A local energy with a node for a sextic potential on the line

(a) A particle on the line has H = −d²/dx² + V with V = 9x⁶ + 4x⁴ − x²/4 (ħ²/2m = 1). E₀ < E₁ < … are its levels among even states. Bound the excited level E₁.
(b) As in (a), with V = 9x⁶ + 4x⁴ − 2x².
(c) As in (a), with V = 9x⁶ + 4x⁴ − 4x².

Bounds are rounded outwards (lower ones down, upper ones up). Gaps and percentages come from the rounded numbers as printed.

(a) By symmetry all formulas are written for x > 0.

Let ξ = P exp(−∫W dx) have one node in x > 0. States that vanish at ξ's node form a subspace of codimension one, on which Barta's argument works on each side, so E₁ ≥ inf U with U = Hξ/ξ = V + W′ − W² + (2WP′ − P″)/P. W is chosen to cancel the pole, and primes mean d/dx.

Take P = x² − 1/8 and W = 4x. Then
  2WP′ − P″ = 16x² − 2 = 16(x² − 1/8)
  V + W′ − W² = 9x⁶ + 4x⁴ − 65x²/4 + 4
  U = 9x⁶ + 4x⁴ − 65x²/4 + 20
  U − 53/4 = 9x⁶ + 4x⁴ − 65x²/4 + 27/4 = (x² − 2/3)²(9x² + 243/16) + 13x⁴/16 ≥ 0
so E₁ ≥ 53/4 > 13.2.

Upper bound. The eigenvalues of H on any two-dimensional subspace, its Ritz values, lie above E₀ and E₁ in turn. Take φ = e^(−5x²/2) and the orthogonal χ = (x² − 1/10)φ. Matrix elements are taken as (g, Hh) = ∫(g′h′ + Vgh). Averaging over the normalized φ², ⟨xⁿ⁺²⟩/⟨xⁿ⟩ = (n + 1)/10, so ⟨x²⟩ = 1/10, ⟨x⁴⟩ = 3/100, ⟨x⁶⟩ = 3/200, ⟨x⁸⟩ = 21/2000 and ⟨x¹⁰⟩ = 189/20000. Then
  (φ, Hφ) = ⟨9x⁶ + 4x⁴ + 99x²/4⟩ = 27/200 + 3/25 + 99/40 = 273/100
  (φ, Hχ) = ⟨9x⁸ + 31x⁶/10 + 487x⁴/20 − 499x²/40⟩ = 189/2000 + 93/2000 + 1461/2000 − 499/400 = −47/125
  (χ, Hχ) = ⟨9x¹⁰ + 11x⁸/5 + 601x⁶/25 − 2491x⁴/100 + 2499x²/400⟩ = 1701/20000 + 231/10000 + 1803/5000 − 7473/10000 + 2499/4000 = 1731/5000
  ‖χ‖² = ⟨x⁴ − x²/5 + 1/100⟩ = 3/100 − 1/50 + 1/100 = 1/50
The Ritz values solve (E − 273/100)(E − 1731/100) = 4418/625, so E₀ ≤ 501/50 − √((729/100)² + 4418/625) < 2.3 and E₁ ≤ 501/50 + √((729/100)² + 4418/625) < 17.8.

So 13.2 ≤ E₁ ≤ 17.8, a gap of 31% of the spacing E₁ − E₀ (15.0). Numerically (uncertified) E₁ ≈ 17.24. On the same scale the lower bound misses it by 27%, and the upper by 3.7%.

(b) Take P = x² − 1/6 and W = 3x. Then
  2WP′ − P″ = 12x² − 2 = 12(x² − 1/6)
  V + W′ − W² = 9x⁶ + 4x⁴ − 11x² + 3
  U = 9x⁶ + 4x⁴ − 11x² + 15
  U − 58/5 = 9x⁶ + 4x⁴ − 11x² + 17/5 = (x² − 1/2)²(9x² + 12) + (x² − 5/8)² + 3/320 ≥ 0
so E₁ ≥ 58/5 = 11.6.

Upper bound. Take φ = e^(−5x²/2) and the orthogonal χ = (x² − 1/10)φ. Averaging over the normalized φ², ⟨xⁿ⁺²⟩/⟨xⁿ⟩ = (n + 1)/10, so ⟨x²⟩ = 1/10, ⟨x⁴⟩ = 3/100, ⟨x⁶⟩ = 3/200, ⟨x⁸⟩ = 21/2000 and ⟨x¹⁰⟩ = 189/20000. Then
  (φ, Hφ) = ⟨9x⁶ + 4x⁴ + 23x²⟩ = 27/200 + 3/25 + 23/10 = 511/200
  (φ, Hχ) = ⟨9x⁸ + 31x⁶/10 + 113x⁴/5 − 123x²/10⟩ = 189/2000 + 93/2000 + 339/500 − 123/100 = −411/1000
  (χ, Hχ) = ⟨9x¹⁰ + 11x⁸/5 + 2229x⁶/100 − 614x⁴/25 + 623x²/100⟩ = 1701/20000 + 231/10000 + 6687/20000 − 921/1250 + 623/1000 = 3287/10000
  ‖χ‖² = ⟨x⁴ − x²/5 + 1/100⟩ = 3/100 − 1/50 + 1/100 = 1/50
The Ritz values solve (E − 511/200)(E − 3287/200) = 168921/20000, so E₀ ≤ 1899/200 − √((347/50)² + 168921/20000) < 1.98 and E₁ ≤ 1899/200 + √((347/50)² + 168921/20000) < 17.02.

So 11.60 ≤ E₁ ≤ 17.02, a gap of 38% of the spacing E₁ − E₀ (14.4). Numerically (uncertified) E₁ ≈ 16.383. On the same scale the lower bound misses it by 33%, and the upper by 4.4%.

(c) Take P = x² − 1/6 and W = 3x. Then
  2WP′ − P″ = 12x² − 2 = 12(x² − 1/6)
  V + W′ − W² = 9x⁶ + 4x⁴ − 13x² + 3
  U = 9x⁶ + 4x⁴ − 13x² + 15
  U − 21/2 = 9x⁶ + 4x⁴ − 13x² + 9/2 = 9x²(x² − 1/2)² + 13(x² − 61/104)² + 23/832 ≥ 0
so E₁ ≥ 21/2 = 10.5.

Upper bound. Take φ = e^(−5x²/2) and the orthogonal χ = (x² − 1/10)φ. Averaging over the normalized φ², ⟨xⁿ⁺²⟩/⟨xⁿ⟩ = (n + 1)/10, so ⟨x²⟩ = 1/10, ⟨x⁴⟩ = 3/100, ⟨x⁶⟩ = 3/200, ⟨x⁸⟩ = 21/2000 and ⟨x¹⁰⟩ = 189/20000. Then
  (φ, Hφ) = ⟨9x⁶ + 4x⁴ + 21x²⟩ = 27/200 + 3/25 + 21/10 = 471/200
  (φ, Hχ) = ⟨9x⁸ + 31x⁶/10 + 103x⁴/5 − 121x²/10⟩ = 189/2000 + 93/2000 + 309/500 − 121/100 = −451/1000
  (χ, Hχ) = ⟨9x¹⁰ + 11x⁸/5 + 2029x⁶/100 − 604x⁴/25 + 621x²/100⟩ = 1701/20000 + 231/10000 + 6087/20000 − 453/625 + 621/1000 = 3087/10000
  ‖χ‖² = ⟨x⁴ − x²/5 + 1/100⟩ = 3/100 − 1/50 + 1/100 = 1/50
The Ritz values solve (E − 471/200)(E − 3087/200) = 203401/20000, so E₀ ≤ 1779/200 − √((327/50)² + 203401/20000) < 1.7 and E₁ ≤ 1779/200 + √((327/50)² + 203401/20000) < 16.2.

So 10.5 ≤ E₁ ≤ 16.2, a gap of 41% of the spacing E₁ − E₀ (13.8). Numerically (uncertified) E₁ ≈ 15.39. On the same scale the lower bound misses it by 35%, and the upper by 5.9%.